Density-matrix bounds for HCS⁻ as the orbital space grows

The model geometry is Cs, with these bond lengths in Å: C–S 1.69; C–H 1.14. Angle: H–C–S 105°. H(M) is the Coulomb Hamiltonian of 10 electrons in the 5 highest filled orbitals of restricted Hartree–Fock/cc-pVDZ and the first M − 5 of their MP2 natural virtual orbitals, with 7 inner orbitals (6 a′, 1 a″) kept full. This finite model is defined by its integrals in double precision, and its lower bounds say nothing about the continuum.

Orbitals (Cs labels; main atomic weights; outer means beyond the valence shells):
1 (a′): mixed; S 3s 34%, C 2s 22%, H 1s 21%
2 (a′): σ(C–S, C–H); S 3p 39%, C 2p 34%
3 (a′): mixed; S 3p 44%, C 2p 44%
4 (a″): π(C–S); S 3p 77%, C 2p 22%
5 (a′): in-plane π*(C–S); S 3p 61%, C 2p 24%
6 (a″): π*(C–S); C 2p 70%, S 3p 23%
7 (a′): σ*(C–S); S 3p 35%, C 2p 34%, non-valence 14%
8 (a′): σ*(C–H); H 1s 39%, C 2p 29%, non-valence 19%
9 (a′): outer
10 (a″), 11 (a′): outer S d

E(M) is its lowest singlet eigenvalue, in millihartree (mEh) from the Hartree–Fock determinant Φ, at −435.8887 hartree. How tight are the lower bounds at M = 6, 7, 8, 9 and 11, and does a bound for one space hold in the next?

Energy bounds are rounded outwards (lower ones down, upper ones up), and the tabulated MP2, CCSD and CCSD(T) energies towards E. The gaps and percentages that follow come from the printed numbers, and are rounded up where marked ≤.

⟨H⟩ is linear in the one- and two-electron density matrices (the moments), so its minimum under conditions that every state obeys is a lower bound, here certified in interval arithmetic. The minimizing moments are called the optimum. With annihilators a, occupations n = a†a and their total N, ⟨B†B⟩ ≥ 0 for any linear combination B of monomials aa (D), a†a† (Q) or a†a (G). For aaa (T1) or a†aa (T2), the three-electron terms cancel in ⟨B†B + BB†⟩ ≥ 0. The moments are spin-invariant, and obey the sum rules ⟨X(N − 10)⟩ = ⟨XS_z⟩ = 0 for X = 1 or a†a.

The MP2 occupations of orbitals 6 to 11 are 0.045, 0.031, 0.018, 0.016, 0.011, 0.011. Full CI gives the trial states Ψ, which are numerically exact.
M | determinants | totally symmetric singlet functions | distinct moments | E ≤
6 | C(6,5)² = 36 | 13 | 204 | −18.8637
7 | C(7,5)² = 441 | 106 | 365 | −43.6192
8 | C(8,5)² = 3,136 | 616 | 616 | −61.135
9 | C(9,5)² = 15,876 | 2,744 | 990 | −80.967
11 | C(11,5)² = 213,444 | 30,744 | 2,041 | −113.40

Lower bounds, each with its gap over the correlation energy −E(M) and its seconds (– was not run):
M | DQ | DQG | DQG+T1 | DQG+T1+T2
6 | −18.8639 (≤ 0.0011%, 0.03) | −18.8639 (≤ 0.0011%, 0.05) | −18.8639 (≤ 0.0011%, 0.08) | −18.8639 (≤ 0.0011%, 0.4)
7 | −142.7 (227%, 0.05) | −45.91 (5.3%, 0.1) | −45.288 (3.8%, 0.2) | −43.6838 (0.15%, 1.6)
8 | −294 (381%, 0.2) | −69.84 (14%, 0.3) | −66.21 (8.3%, 0.6) | −61.387 (0.41%, 4.6)
9 | −591 (630%, 0.4) | −97.50 (20%, 0.9) | −88.84 (9.7%, 1.6) | −81.412 (0.55%, 24)
11 | −1149 (913%, 3.4) | −148.2 (31%, 5.5) | −130.00 (15%, 13) | –
At M = 6 there are only two holes, for which Q is exact.

At M = 7 (moments are uncertified), the DQG optimum violates T2, for example on orbitals 2 [σ(C–S, C–H)], 3 [mixed], 4 [π(C–S)], 6 [π*(C–S)] and 7 [σ*(C–S)]. Take B₁ = a†₇↓a₇↑a₆↑, B₂ = a†₄↓a₇↑a₂↑ and B₃ = a†₄↓a₇↑a₃↑ (braces are anticommutators).
rounded mean of | Ψ | DQG
{B₁†, B₁} = n₆↑n₇↑(1−n₇↓) + (1−n₆↑)(1−n₇↑)n₇↓ = n₇↓ + n₆↑n₇↑ − n₆↑n₇↓ − n₇↑n₇↓ | 0.00722 | 0.00671
{B₂†, B₂} = n₂↑(1−n₄↓)n₇↑ + (1−n₂↑)n₄↓(1−n₇↑) | 0.00404 | 0.00396
{B₃†, B₃} = n₃↑(1−n₄↓)n₇↑ + (1−n₃↑)n₄↓(1−n₇↑) | 0.00355 | 0.00317
{B₁†, B₂} = [n₇↑ + (1−n₇↑)]a†₄↓a†₆↑a₇↓a₂↑ = a†₄↓a†₆↑a₇↓a₂↑ | 0.00152 | 0.00209
{B₁†, B₃} = [n₇↑ + (1−n₇↑)]a†₄↓a†₆↑a₇↓a₃↑ = a†₄↓a†₆↑a₇↓a₃↑ | 0.00199 | 0.00245
{B₂†, B₃} = [(1−n₄↓)n₇↑ − n₄↓(1−n₇↑)]a†₂↑a₃↑ = −(n₄↓ − n₇↑)a†₂↑a₃↑ | −0.00207 | −0.00242
For B = B₁ − 2B₂ − 2B₃, the last column gives ⟨B†B + BB†⟩ = 0.00671 + 4×0.00396 + 4×0.00317 − 4×0.00209 − 4×0.00245 − 8×0.00242 = −0.00229, against 0.00698 in Ψ. Alone, this 3×3 block gains next to nothing.

At M = 8, the DQG optimum violates T1, for example on orbitals 1 [mixed], 2 [σ(C–S, C–H)], 3 [mixed], 5 [in-plane π*(C–S)] and 8 [σ*(C–H)]. Take B₁ = a₈↑a₃↑a₁↑, B₂ = a₈↑a₅↑a₃↑ and B₃ = a₈↑a₃↑a₂↑.
rounded mean of | Ψ | DQG
{B₁†, B₁} = n₁↑n₃↑n₈↑ + (1−n₁↑)(1−n₃↑)(1−n₈↑) = 1 − n₁↑ − n₃↑ − n₈↑ + n₁↑n₃↑ + n₁↑n₈↑ + n₃↑n₈↑ | 0.0060 | 0.0048
{B₂†, B₂} = n₃↑n₅↑n₈↑ + (1−n₃↑)(1−n₅↑)(1−n₈↑) | 0.0057 | 0.0034
{B₃†, B₃} = n₂↑n₃↑n₈↑ + (1−n₂↑)(1−n₃↑)(1−n₈↑) | 0.0045 | 0.0025
{B₁†, B₂} = −[n₃↑n₈↑ − (1−n₃↑)(1−n₈↑)]a†₁↑a₅↑ = (1 − n₃↑ − n₈↑)a†₁↑a₅↑ | −0.0015 | −0.0015
{B₁†, B₃} = [n₃↑n₈↑ − (1−n₃↑)(1−n₈↑)]a†₁↑a₂↑ = −(1 − n₃↑ − n₈↑)a†₁↑a₂↑ | 0.0023 | 0.0031
{B₂†, B₃} = −[n₃↑n₈↑ − (1−n₃↑)(1−n₈↑)]a†₅↑a₂↑ = (1 − n₃↑ − n₈↑)a†₅↑a₂↑ | 0.0025 | 0.0021
For B = B₁ + B₂ − B₃, the last column gives ⟨B†B + BB†⟩ = 0.0048 + 0.0034 + 0.0025 − 2×0.0015 − 2×0.0031 − 2×0.0021 = −0.0027, against 0.0036 in Ψ. Alone, this 3×3 block gives E ≥ −69.77, closing 0.8% of the gap.

At M = 8, the DQG optimum violates T2, for example on orbitals 1 [mixed], 2 [σ(C–S, C–H)], 3 [mixed], 7 [σ*(C–S)] and 8 [σ*(C–H)]. Take B₁ = a†₇↓a₃↑a₁↑, B₂ = a†₂↓a₈↑a₁↑ and B₃ = a†₁↓a₈↑a₁↑.
rounded mean of | Ψ | DQG
{B₁†, B₁} = n₁↑n₃↑(1−n₇↓) + (1−n₁↑)(1−n₃↑)n₇↓ = n₇↓ + n₁↑n₃↑ − n₁↑n₇↓ − n₃↑n₇↓ | 0.9743 | 0.9748
{B₂†, B₂} = n₁↑(1−n₂↓)n₈↑ + (1−n₁↑)n₂↓(1−n₈↑) | 0.0051 | 0.0051
{B₃†, B₃} = n₁↑(1−n₁↓)n₈↑ + (1−n₁↑)n₁↓(1−n₈↑) | 0.0022 | 0.0021
{B₁†, B₂} = −[n₁↑ + (1−n₁↑)]a†₂↓a†₃↑a₈↑a₇↓ = −a†₂↓a†₃↑a₈↑a₇↓ | −0.0148 | −0.0179
{B₁†, B₃} = −[n₁↑ + (1−n₁↑)]a†₁↓a†₃↑a₈↑a₇↓ = −a†₁↓a†₃↑a₈↑a₇↓ | −0.0111 | −0.0261
{B₂†, B₃} = −[n₁↑n₈↑ − (1−n₁↑)(1−n₈↑)]a†₁↓a₂↓ = (1 − n₁↑ − n₈↑)a†₁↓a₂↓ | −0.0022 | −0.0032
For B = B₁ + 11B₂ + 17B₃, the last column gives ⟨B†B + BB†⟩ = 0.9748 + 121×0.0051 + 289×0.0021 − 22×0.0179 − 34×0.0261 − 374×0.0032 = −0.2792, against 0.7014 in Ψ. Alone, this 3×3 block gives E ≥ −69.78, closing 0.7% of the gap.

At M = 9, the DQG optimum violates T1, for example on orbitals 3 [mixed], 5 [in-plane π*(C–S)] and 9 [outer]. For B = a₉↑a₅↑a₃↑, {B†, B} = n₃↑n₅↑n₉↑ + (1−n₃↑)(1−n₅↑)(1−n₉↑) = 1 − n₃↑ − n₅↑ − n₉↑ + n₃↑n₅↑ + n₃↑n₉↑ + n₅↑n₉↑ has the mean 0.0013 in Ψ, but −0.0010 in that optimum. Alone, this inequality gives E ≥ −97.48, closing 0.1% of the gap.

The best bounds enclose the fall in E at each step. The last two columns name the first trial state that lies below the smaller space's lower bound.
step | at least | at most | undercuts DQG | undercuts DQ
6 → 7 | −18.8639 − (−43.6192) = 24.7553 | −18.8637 − (−43.6838) = 24.8201 | M = 7 | M = 7
7 → 8 | −43.6838 − (−61.135) = 17.4512 | −43.6192 − (−61.387) = 17.7678 | M = 8 | none here
8 → 9 | −61.387 − (−80.967) = 19.58 | −61.135 − (−81.412) = 20.277 | M = 9 | none here
9 → 11 | −81.412 − (−113.40) = 31.988 | −80.967 − (−130.00) = 49.033 | M = 11 | none here
So a bound does not carry over: the best one for M = 6, 7, 8 or 9 is provably false in the next space.

Floating-point approximations, and the side of E(M) on which the bounds put them:
M | MP2 | CCSD | CCSD(T)
6 | −11.7 above | −18.8637 undecided | −18.8637 undecided
7 | −33.4 above | −42.63 above | −43.32 above
8 | −47.9 above | −59.87 above | −60.81 above
9 | −68.8 above | −79.25 above | −80.55 above
11 | −98.1 above | −111.2 above | −112.85 above
With all 25 virtual orbitals, MP2 gives −208.8.